Relaxation rate of a birth–death process with inflow

A count n = 0, 1, 2, … rises by one at rate b(n) = 8 (inflow) and falls by one at rate d(n) = n + 0.5n(n − 1) (decay + pairwise competition). Bound the generator's gap Δ, with no cut-off on n.

Bounds are rounded outwards (lower ones down, upper ones up), and the constant B in Hardy's inequality is rounded up. Percentages come from the printed bounds.

For any observable f, the differences f(n+1) − f(n) decay under a tridiagonal matrix whose row n is −d(n), a(n) = b(n) + d(n+1), −b(n+1). Constants drop out, so its lowest level is Δ. A positive trial vector with successive ratios v(n) gives Chen's Barta-type bound Δ ≥ inf κ(n), κ = a(n) − d(n)/v(n−1) − b(n+1)v(n).
With v = 1, κ = n + 1, and runs 1, 2, 3, 4, 5, 6, …. Its least value is at n = 0, so Δ ≥ 1.

From π(n+1)/π(n) = b(n)/d(n+1), the equilibrium π runs 0.010, 0.080, 0.213, 0.285, 0.228, 0.121, 0.046, 0.013, 0.0029, …, with median 3. Hardy's inequality gives Δ ≥ 1/(4B), where B is the largest product of a tail's probability and the resistance Σ1/(πb) between it and the median. From the unrounded π, the largest on each side are 0.0900 × 2.15 for n ≤ 1 and 0.184 × 0.988 for n ≥ 5. So Δ ≥ 1/(4 × 0.194) ≥ 1.28.

To force κ ≥ x, take p(n) = b(n+1)v(n) from the pivots p(n) = a(n) − x − b(n)d(n)/p(n−1):
n | b | d | a | p at x = 3.76, rounded down | at 3.78, up
0 | 8 | 0 | 9 | 5.24 | 5.22
1 | 8 | 1 | 11 | 5.71 | 5.69
2 | 8 | 3 | 14 | 6.03 | 6.01
3 | 8 | 6 | 18 | 6.27 | 6.24
4 | 8 | 10 | 23 | 6.48 | 6.4
5 | 8 | 15 | 29 | 6.72 | 6.47
6 | 8 | 21 | 36 | 7.24 | 6.26
7 | 8 | 28 | 44 | 9.3 | 4.44
8 | 8 | 36 | 53 | – | −15.6
As p(7) ≥ b(8), continue with v = 1. Then κ(8 + j) − 3.76 ≥ j + 5.24 ≥ 0, so Δ ≥ 3.76. The pivot −15.6 shows that a finite block has a level at or below 3.78, so Δ ≤ 3.78.

The same two tests, with x optimized:
pivots kept | tail v | Δ ≥ | Δ ≤ | width over the best upper bound | seconds
2 | 1 | 1.87 | 7.01 | 136% | 0.02
3 | 1 | 2.62 | 5.70 | 82% | 0.02
5 | 1 | 3.55 | 4.24 | 18% | 0.02
6 | 1 | 3.707 | 3.95 | 6.4% | 0.02
8 | 1 | 3.7683 | 3.782 | 0.36% | 0.03
9 | 1 | 3.77055 | 3.7728 | 0.060% | 0.02
11 | 1 | 3.77092 | 3.77097 | 0.0013% | 0.03

So 3.77092 ≤ Δ ≤ 3.77097, a width of 0.0013% of the upper bound. Hardy reaches 34% of that bound, and v = 1 reaches 27%. The test function n has ⟨b⟩/Var n ≈ 8.00/1.98, about 1.07 times that bound (uncertified).